Moment hierarchy for the mixed-field Ising antiferromagnet on the stacked Shastry–Sutherland lattice, J = (1, 1, 1), g = 1.5, h = 1.2

Spins 1/2 with Pauli matrices X, Y, Z sit on the infinite stacked Shastry–Sutherland lattice (identical layers directly above each other). Its 3D cell has four sites (A1 to A4), and A3(0,−1,0) is A3 shifted by (0,−1,0) cells. Each cell's 14 bonds form three symmetry classes:
class 1, J₁ = 1: A1–A3, A1–A3(0,−1,0), A1–A4, A1–A4(1,0,0), A2–A3, A2–A3(−1,0,0), A2–A4, A2–A4(0,1,0) (in a layer, making sheets)
class 2, J₂ = 1: A1–A2, A3–A4(1,1,0) (in a layer, making dimers)
class 3, J₃ = 1: A1–A1(0,0,1), A2–A2(0,0,1), A3–A3(0,0,1), A4–A4(0,0,1) (between layers, making chains)
H = Σ J ZᵢZⱼ − h Σ Xᵢ − g Σ Zᵢ counts each bond once, with g = 1.5 and h = 1.2. Bound the ground-state energy per site, e.

Bounds and proved ranges are rounded outwards (lower ends down, upper ends up). Gaps and percentages come from the printed numbers.

Let z₁, z₂, z₃ be the means of ⟨ZZ⟩ over each class, x that of ⟨X⟩ over the sites and m that of ⟨Z⟩ over the sites. Then e = 2z₁ + 0.5 z₂ + z₃ − 1.2 x − 1.5 m. Squares give a first bound. Products are symmetrized, so that anticommuting strings cancel, and a string outside H is bounded by ±1.
Call A1 site 0 and A3, A4, A3(0,−1,0), A4(1,0,0), A2, A1(0,0,1), A1(0,0,−1) sites 1 to 7, with T₁ = Z₀Z₁+Z₀Z₂+Z₀Z₃+Z₀Z₄, T₂ = Z₀Z₅, T₃ = Z₀Z₆+Z₀Z₇, T₄ = X₀ and T₅ = Z₀. For V = −2.5 − 0.38 T₁ − 0.33 T₂ − 0.42 T₃ + T₄ + 0.6 T₅,
  0 ≤ V² = 6.25 + 1.9 T₁ + 1.65 T₂ + 2.1 T₃ − 5T₄ − 3T₅ + 0.1444 T₁² + 0.2508 T₁T₂ + 0.3192 T₁T₃ − 0.76 T₁T₄ − 0.456 T₁T₅ + 0.1089 T₂² + 0.2772 T₂T₃ − 0.66 T₂T₄ − 0.396 T₂T₅ + 0.1764 T₃² − 0.84 T₃T₄ − 0.504 T₃T₅ + T₄² + 1.2 T₄T₅ + 0.36 T₅².
On average T₁ = 4z₁, T₂ = z₂, T₃ = 2z₃, T₄ = x, T₅ = m, T₁² ≤ 14 + 2z₂, T₁T₂ ≤ 2 + 2z₁, T₁T₃ ≤ 8, T₁T₄ = 0, T₁T₅ = 4m, T₂² = 1, T₂T₃ ≤ 2, T₂T₄ = 0, T₂T₅ = m, T₃² ≤ 4, T₃T₄ = 0, T₃T₅ = 2m, T₄² = 1, T₄T₅ = 0 and T₅² = 1, so 8.1016 z₁ + 1.9388 z₂ + 4.2 z₃ − 5x − 6.228 m ≥ −14.0557.
Multiplying by 0.24 gives e ≥ −3.37337 + R, with the remainder R = 0.05562 z₁ + 0.03469 z₂ − 0.008 z₃ − 0.00528 m (rounded away from zero). Since z₁ ≥ −1, z₂ ≥ −1, z₃ ≤ 1 and m ≤ 1, R ≥ −0.10359. So e ≥ −3.4770.

Any state bounds e from above. These repeat a unit along the given cell vectors, perhaps with commuting or disjoint gates on top, so that interval arithmetic can evaluate them on the infinite lattice.
optimized unit | repeated by | e ≤
eight unentangled spins | (1,0,0) (0,1,0) (0,0,2) | −2.6569
eight spins with 28 commuting gates exp(−iθSᶻSᶻ), one a bond, in local axes | (1,0,0) (0,1,0) (0,0,2) | −2.6578
one 16-site cluster | (1,0,0) (0,2,0) (0,0,2) | −2.6574
one 16-site cluster joined by four 4-site gates | (1,1,0) (1,0,−2) (1,−1,0) | −2.6578

The matrix ⟨P†Q⟩ over any list of operators is positive semidefinite in every state. A ground state averaged over symmetries keeps its energy, so entries can be equated under translations and 16 point operations, and many vanish or coincide by spin symmetries and time reversal. Optimizing over the remaining entries, or moments, is a semidefinite program, whose dual certificate is verified in interval arithmetic. The list is centred on A1, with 1 included, and reach is the sum of an operator's sites' distances from the centre, in bonds. For example, with A1, A3, A2, A1(0,0,1) as sites 0 to 3, the matrix's real part includes
P \ Q | Z₀ | Z₁ | Z₂ | Z₃ | iY₀
Z₀ | 1 | z₁ | z₂ | z₃ | x
Z₁ | z₁ | 1 | z₁ | ⟨Z₁Z₃⟩ | 0
Z₂ | z₂ | z₁ | 1 | ⟨Z₂Z₃⟩ | 0
Z₃ | z₃ | ⟨Z₁Z₃⟩ | ⟨Z₂Z₃⟩ | 1 | 0
iY₀ | x | 0 | 0 | 0 | 1

rung | operators added (how many) | moments | e ≥ | relative gap to −2.6578 | uncertified z₁, z₂, z₃, x, m | seconds
1 | X, Y, Z to reach 1 (24); H's own bond strings to reach 1 (7) | 71 | −2.6913 | 1.3% | −0.86, 0.72, −0.90, 0.31, 0.03 | <0.1
2 | X, Y, Z to reach 2 (93); H's own bond strings to reach 2 (10) | 325 | −2.6797 | 0.82% | −0.88, 0.78, −0.91, 0.29, 0.03 | 0.1
3 | other Pauli strings on bonds to reach 2 (80) | 1259 | −2.6594 | 0.060% | −0.92, 0.92, −0.92, 0.27, 0.02 | 2
4 | X, Y, Z to reach 3 (243); H's own bond strings to reach 4 (61) | 3461 | −2.6589 | 0.041% | −0.92, 0.92, −0.92, 0.27, 0.02 | 22

Starting from rung 3's −2.6594, each group of operators is either dropped or extended by one shell, and the extensions' gains were used to choose rung 4:
operators | e ≥ if dropped | next reach (how many) | moments | e ≥ if extended
X, Y, Z | −2.6612 | 3 (243) | 2637 | −2.6591
H's own bond strings | −2.6600 | 3 (46) | 1799 | −2.6591
other Pauli strings on bonds | −2.6797 | not run | – | –
Dropping other Pauli strings on bonds costs most, 0.0203 or 1269% of that rung's gap.

Rung 4 raises the −3.4770 worked out above to −2.6589, with a separate certificate that isn't printed. So −2.6589 ≤ e ≤ −2.6578. Diagonalizing 16 sites with periods (1,1,0) (1,0,−2) (1,−1,0) gives an uncertified −2.6579. Minimizing and maximizing a mean under rung 3 and e ≤ −2.6578 bounds it too.
symmetry-averaged mean | rung 4, uncertified | best trial state | proved range
z₁ | −0.924 | −0.926 | −0.939 to −0.906
z₂ | 0.923 | 0.925 | 0.903 to 0.938
z₃ | −0.924 | −0.926 | not run
x | 0.266 | 0.263 | not run
m | 0.019 | 0.019 | 0.012 to 0.028
ZZ on A1–A2(1,0,0) (2 steps) | 0.924 | not run | 0.904 to 0.939
ZZ on A1–A2(0,0,1) (2 steps) | −0.923 | not run | −0.938 to −0.902
ZZ on A1–A2(1,0,1) (3 steps) | −0.923 | not run | −0.939 to −0.902
ZZ on A1–A2(1,−1,1) (3 steps) | −0.923 | not run | not run
ZZ on A1–A2(1,0,2) (4 steps) | 0.924 | not run | not run

At other values of g, rung 3 and a state with commuting gates, its repeating unit and angles chosen afresh for each row, give these bounds, beside some of the rung's uncertified means:
g | e ≥ | e ≤ | relative gap | m | ZZ on A1–A2(1,0,0)
0 | −2.6459 | −2.6446 | 0.049% | 0.00 | 0.94
0.5 | −2.6473 | −2.6460 | 0.049% | 0.01 | 0.94
1 | −2.6517 | −2.6502 | 0.057% | 0.01 | 0.93
2 | −2.6716 | −2.6697 | 0.071% | 0.03 | 0.91
2.5 | −2.6899 | −2.6874 | 0.093% | 0.04 | 0.88
3.5 | −2.7600 | −2.7539 | 0.22% | 0.11 | 0.77